A correlation in the hard-core lattice gas on the triangular lattice with two types of bond

The infinite triangular lattice has sites A and B in each cell (x,y). With a bare letter meaning cell 0, the bonds of type 1 are the translates of A–A(0,1), A–B, A–B(0,−1) and B–B(0,1); those of type 2 are the translates of A–B(−1,0) and A–B(−1,−1). Each site holds n = 0 or 1 particles. The Boltzmann weight has a factor (1 − nᵢnⱼ) for each bond of type 1, (1/8)^(nᵢnⱼ) for each bond of type 2 and (1/2)^nᵢ for each site. Bound ⟨nᵢnⱼ⟩ on sites A and A(0,2), averaged over the lattice's symmetries, in any periodic Gibbs state.

Bounds are rounded outwards (lower ones down, upper ones up), and the gaps between them come from the printed numbers.

Averaging over lattice symmetries keeps a state Gibbs. In a Gibbs state any finite set of free sites has Boltzmann probabilities given its boundary (the Dobrushin–Lanford–Ruelle equations), but the boundary's distribution is unknown. So any quantity's average lies between its least and greatest conditional mean, and terms that average to zero by symmetry may be added to it first. The tables give these conditional means, with one boundary state for each distinct row of means, and in each ⟨X⟩ is the wanted average. Boundary states that break an exclusion, or leave the free sites no allowed state, cannot occur and are left out.

Let site 0 = A be free, with the boundary 1 = A(0,1), 2 = A(0,−1), 3 = B, 4 = B(0,−1), 5 = B(−1,0), 6 = B(−1,−1). Take X = n₁n₂, Y = n₀, V = (n₁ + n₂)/2 and W = (n₃ + n₄)/2. By symmetry ⟨Y⟩ = ⟨V⟩ and ⟨V⟩ = ⟨W⟩.
boundary | odds 0:1 | X | Y | V | W | X + (1/2)(Y − V) − (1/3)(V − W)
000000 | 2:1 | 0 | 1/3 | 0 | 0 | 1/6
000001 | 16:1 | 0 | 1/17 | 0 | 0 | 0.029
000100 | 1:0 | 0 | 0 | 0 | 1/2 | 1/6
010000 | 1:0 | 0 | 0 | 1/2 | 0 | −0.417
011000 | 1:0 | 0 | 0 | 1/2 | 1/2 | −0.250
110000 | 1:0 | 1 | 0 | 1 | 0 | 1/6
X is least at 000000, 000001 and three other rows, so ⟨X⟩ ≥ 0. X + (1/2)(Y − V) − (1/3)(V − W) is greatest at 000000, 000100 and 110000, so ⟨X⟩ ≤ 1/6.

Let sites 0 = A and 1 = A(0,1) be free, with the boundary 2 = A(0,−1), 3 = B, 4 = B(0,−1), 5 = B(−1,0), 6 = B(−1,−1), 7 = A(0,2), 8 = B(0,1), 9 = B(−1,1). Take X = (n₀n₇ + n₁n₂)/2, Y = (n₀ + n₁)/2, V = (n₂ + n₇)/2 and W = n₃. By symmetry ⟨Y⟩ = ⟨V⟩ and ⟨Y⟩ = ⟨W⟩.
boundary | odds 00:01:10 | X | Y | V | W | X + (5/17)(Y − V) − (1/17)(Y − W)
00000000 | 2:1:1 | 0 | 1/4 | 0 | 0 | 1/17
00000001 | 16:1:8 | 0 | 9/50 | 0 | 0 | 0.042
00000010 | 2:0:1 | 0 | 1/6 | 0 | 0 | 0.039
00000100 | 2:0:1 | 1/6 | 1/6 | 1/2 | 0 | 1/17
00001001 | 16:1:1 | 0 | 1/18 | 0 | 0 | 0.013
00001010 | 16:0:1 | 0 | 1/34 | 0 | 0 | 0.007
00001100 | 16:0:1 | 1/34 | 1/34 | 1/2 | 0 | −0.111
00100010 | 1:0:0 | 0 | 0 | 0 | 0 | 0
00100100 | 1:0:0 | 0 | 0 | 1/2 | 0 | −0.147
01000000 | 1:0:0 | 0 | 0 | 0 | 1 | 1/17
01000100 | 1:0:0 | 0 | 0 | 1/2 | 1 | −0.088
10000100 | 1:0:0 | 0 | 0 | 1 | 0 | −0.294
11000100 | 1:0:0 | 0 | 0 | 1 | 1 | −0.235
X is least at 00000000, 00000001 and nine other rows, so ⟨X⟩ ≥ 0. X + (5/17)(Y − V) − (1/17)(Y − W) is greatest at 00000000, 00000100 and 01000000, so ⟨X⟩ ≤ 1/17.

Using every such identity gives a linear program for the boundary states' probabilities. Each row below adds one set of free sites, which replaces any that it contains. Gaps are relative to |⟨nᵢnⱼ⟩|, which is 0.0230 at the last row's midpoint.
region added | unknowns | ⟨nᵢnⱼ⟩ ≥ | ⟨nᵢnⱼ⟩ ≤ | gap | time
each single site | 13 | 0.000 | 0.167 | 726% | 0.01 s
A, A(0,1) | 40 | 0.000 | 0.045 | 196% | 0.01 s
B(−1,−1), A | 76 | 0.000 | 0.041 | 178% | 0.03 s
B(0,−1), A | 121 | 0.000 | 0.041 | 178% | 0.06 s
B(−1,0), A, A(0,1) | 102 | 0.000 | 0.041 | 178% | 0.04 s
A, B, A(0,1) | 129 | 0.000 | 0.041 | 178% | 0.05 s
B(−1,−1), B(−1,0), A, A(0,1) | 163 | 0.000 | 0.030 | 130% | 0.07 s
B(−1,0), A, B(−1,1), A(0,1), A(0,2) | 216 | 0.014 | 0.029 | 65% | 0.1 s
B(−1,−1), B(−1,0), A, B(−1,1), A(0,1), A(0,2) | 303 | 0.014 | 0.029 | 65% | 0.2 s
B(−1,0), A, B, B(−1,1), A(0,1), B(0,1), A(0,2) | 546 | 0.017 | 0.029 | 52% | 0.8 s

In row 9, the range is [0.000, 0.052] from one region and its own symmetries alone, [0.005, 0.037] with identities between single sites and [0.013, 0.030] with some of those between pairs. With the weight (1/8)^(nᵢnⱼ) changed to w^(nᵢnⱼ), row 9 gives [0.013, 0.028] at w = 1/15, [0.016, 0.030] at w = 1/5 and [0.018, 0.032] at w = 1/3.